Weighted clusters for the spin-1/2 ring-exchange model on the face-centred cubic lattice, K = 0.1

Spins 1/2 sit on the infinite face-centred cubic lattice. Its 3D cell has one site (A), and A(1,0,0) is A shifted by (1,0,0) cells. Each cell's six bonds are equivalent, with J = 1: A–A(1,0,0), A–A(0,1,0), A–A(0,0,1), A–A(1,−1,0), A–A(1,0,1), A–A(0,1,1).
H = Σ J Sᵢ·Sⱼ + K Σ R counts each bond once, with K = 0.1 and ħ = 1. Each cell has a term R on the rings A–A(0,0,1)–A(1,−1,1)–A(1,−1,0), A–A(0,1,0)–A(1,1,1)–A(1,0,1) and A–A(0,1,1)–A(1,1,1)–A(1,0,0). It is the cyclic permutation of the four spins plus its inverse. Bound the ground-state energy per site, e.

Bounds are rounded outwards (lower ones down, upper ones up), and a tiny safety margin can shift even round values. Gaps and percentages come from the printed numbers.

Let c be the mean of ⟨S·S⟩ over the bonds and r that of ⟨R⟩ over the rings. Then e = 6c + 0.3 r. One bond has S·S = −3/4, 1/4 at total spin 0, 1, with levels −0.75, 0.25. R lies between −2 and 2. Term by term, e ≥ −6 × 0.75 − 3 × 0.2 = −5.1000.

Any state bounds e from above. These repeat a unit along the given cell vectors, perhaps with commuting or disjoint gates on top, so that interval arithmetic can evaluate them on the infinite lattice.
optimized unit | repeated by | e ≤
four unentangled spins | (1,1,1) (1,0,2) (1,−1,−1) | −0.5 + 10⁻⁶
one 8-site cluster | (2,0,0) (1,0,2) (1,−2,0) | −0.6259
one 8-site cluster joined by two 4-site gates | (2,0,0) (1,0,2) (1,−2,0) | −0.6998

For Anderson's cluster bound, spread one cell's total couplings, 6 for c and 0.3 for r, over the matching terms in a cluster, to make an operator W. Averaged over its symmetry copies, ⟨W⟩ = e in the ground state, so e ≥ λ for its lowest eigenvalue λ. The weights can be tuned, and other terms added with weights that cancel over equivalent places, since neither changes that average. These are six of 39 clusters tried with tuned weights, each the best trade-off of bound and simplicity in its size range, except II, picked as a weaker contrast:
I, a triangle with three of its 22 neighbours: A, A(1,0,0), A(0,0,−1), A(0,1,0), A(1,−1,0), A(1,−1,−1)
II, a square with two of its 26 neighbours: A, A(1,0,0), A(1,1,1), A(0,1,1), A(0,1,0), A(1,0,1)
III, a triangle with five of its 22 neighbours: A, A(1,0,0), A(0,0,−1), A(0,1,0), A(0,−1,−1), A(1,−1,0), A(1,−1,−1), A(−1,0,−1)
IV, a bond with nine of its 18 neighbours: A, A(1,0,0), A(2,0,0), A(0,1,0), A(0,0,−1), A(1,−1,0), A(1,0,1), A(0,1,1), A(0,−1,−1), A(1,1,1), A(1,−1,−1)
V, A with its twelve neighbours: A, A(1,0,0), A(−1,0,0), A(0,1,0), A(0,−1,0), A(0,0,1), A(0,0,−1), A(1,−1,0), A(−1,1,0), A(1,0,1), A(−1,0,−1), A(0,1,1), A(0,−1,−1)
VI, A with its twelve neighbours and three further sites: A, A(−1,0,0), A(0,1,1), A(0,−1,−1), A(0,−1,0), A(0,0,1), A(−1,1,0), A(−1,0,−1), A(1,0,0), A(0,1,0), A(0,0,−1), A(1,−1,0), A(1,0,1), A(−1,1,1), A(−1,−1,−1), A(−2,0,0)

The table has certified lower bounds on e, with the number of free weights in brackets. The gap is from a row's best bound to the best trial state's energy, relative to 0.7748, that state's depth below the infinite-temperature energy 0.075.
cluster | sites | bonds | equal weights | tuned weights | added pair terms | added four-site terms | gap | seconds
I | 6 | 11 | −1.8889 | −1.6703 (6) | none free | −1.5267 (16) | 107% | 0.1
II | 6 | 12 | −2.1001 | none free | none free | none free | 181% | <0.1
III | 8 | 18 | −1.6497 | −1.4633 (7) | −1.4580 (10) | −1.2869 (48) | 76% | 0.4
IV | 11 | 26 | −1.6371 | −1.3277 (11) | −1.3084 (20) | −1.1450 (192) | 57% | 13
V | 13 | 36 | −1.2182 | −1.1289 (1) | none free | −1.1128 (4) | 53% | 0.9
VI | 16 | 45 | −1.2793 | −1.0759 (19) | −1.0493 (41) | not run | 45% | 40
On VI, tuned weights close 35% of the gap from −1.2793 and added pair terms 4.6%.

Number the sites of V from 1 to 13. Each row's terms share its weight evenly.
for | terms | equal weight | mean in a ground state of that W | tuned weight
c | 1–2, 1–3, 1–4, 1–5, 1–6, 1–7, 1–8, 1–9, 1–10, 1–11, 1–12, 1–13 | 2 | −0.083 | 3.64
c | 2–4, 2–7, 2–8, 2–10, 3–5, 3–6, 3–9, 3–11, 4–7, 4–9, 4–12, 5–6, 5–8, 5–13, 6–10, 6–12, 7–11, 7–13, 8–10, 8–13, 9–11, 9–12, 10–12, 11–13 | 4 | −0.200 | 2.36
r | 3–9–12–6, 4–12–10–2, 5–6–10–8, 11–3–5–13, 11–9–4–7, 13–7–2–8 | 0.3 | −0.837 | 0.3
Equal weights let c be −0.200 on 2–4 but −0.083 on the equivalent 1–2. Tuning gives these two terms the weights 0.098 and 0.30, and both means become −0.143 in a mixture of the tuned W's lowest states. For total Sᶻ = 1/2, 3/2, 5/2, 7/2, 9/2, W's lowest levels are −1.1290, −1.1290, −1.1290, −0.7531, −0.3150, and no other sector goes below the least of them. With these rounded weights, interval Cholesky factorization proves W ≥ −1.1291, so e ≥ −1.1291. The table's −1.1289 comes from a separate certificate, with the weights tuned to seven decimals.

The best lower bound is the table's entry for VI with added pair terms, whose certificate isn't printed. So −1.0493 ≤ e ≤ −0.6998, which is 0.1998 to 0.5493 below the unentangled state's −0.5. Diagonalizing 15 sites with periods (2,1,1) (2,−2,1) (1,−2,−2) gives an uncertified −0.6623, which the upper bound rules out for the infinite lattice.
uncertified mean | optimum of cluster VI | best trial state | difference × coefficient in e
c | −0.1359 | −0.1078 | 0.1686
r | −0.7803 | −0.1767 | 0.1811
The last column adds up to 0.3497, which differs from cluster VI's gap of 0.3495 owing to rounding.

Retuning cluster V, without added terms, at other values of K gives these bounds, beside its uncertified means:
K | e ≥ | c | r
−0.5 | −2.8527 | −0.14 | 1.35
−0.3 | −2.0410 | −0.14 | 1.35
−0.1 | −1.2355 | −0.14 | 1.33
0.3 | −1.6844 | −0.14 | −0.94
0.5 | −2.3038 | −0.12 | −1.07
0.9 | −3.5902 | −0.11 | −1.08
Used as a trial state at another K, the original ground state has energy e + (3r)(K − 0.1), which can't be below that row's bound. Since e ≤ −0.6998, K = 0.9 gives r ≥ (−3.5902 + 0.6998)/2.4 ≥ −1.205 and K = −0.1 gives r ≤ (−1.2355 + 0.6998)/(−0.6) ≤ 0.893.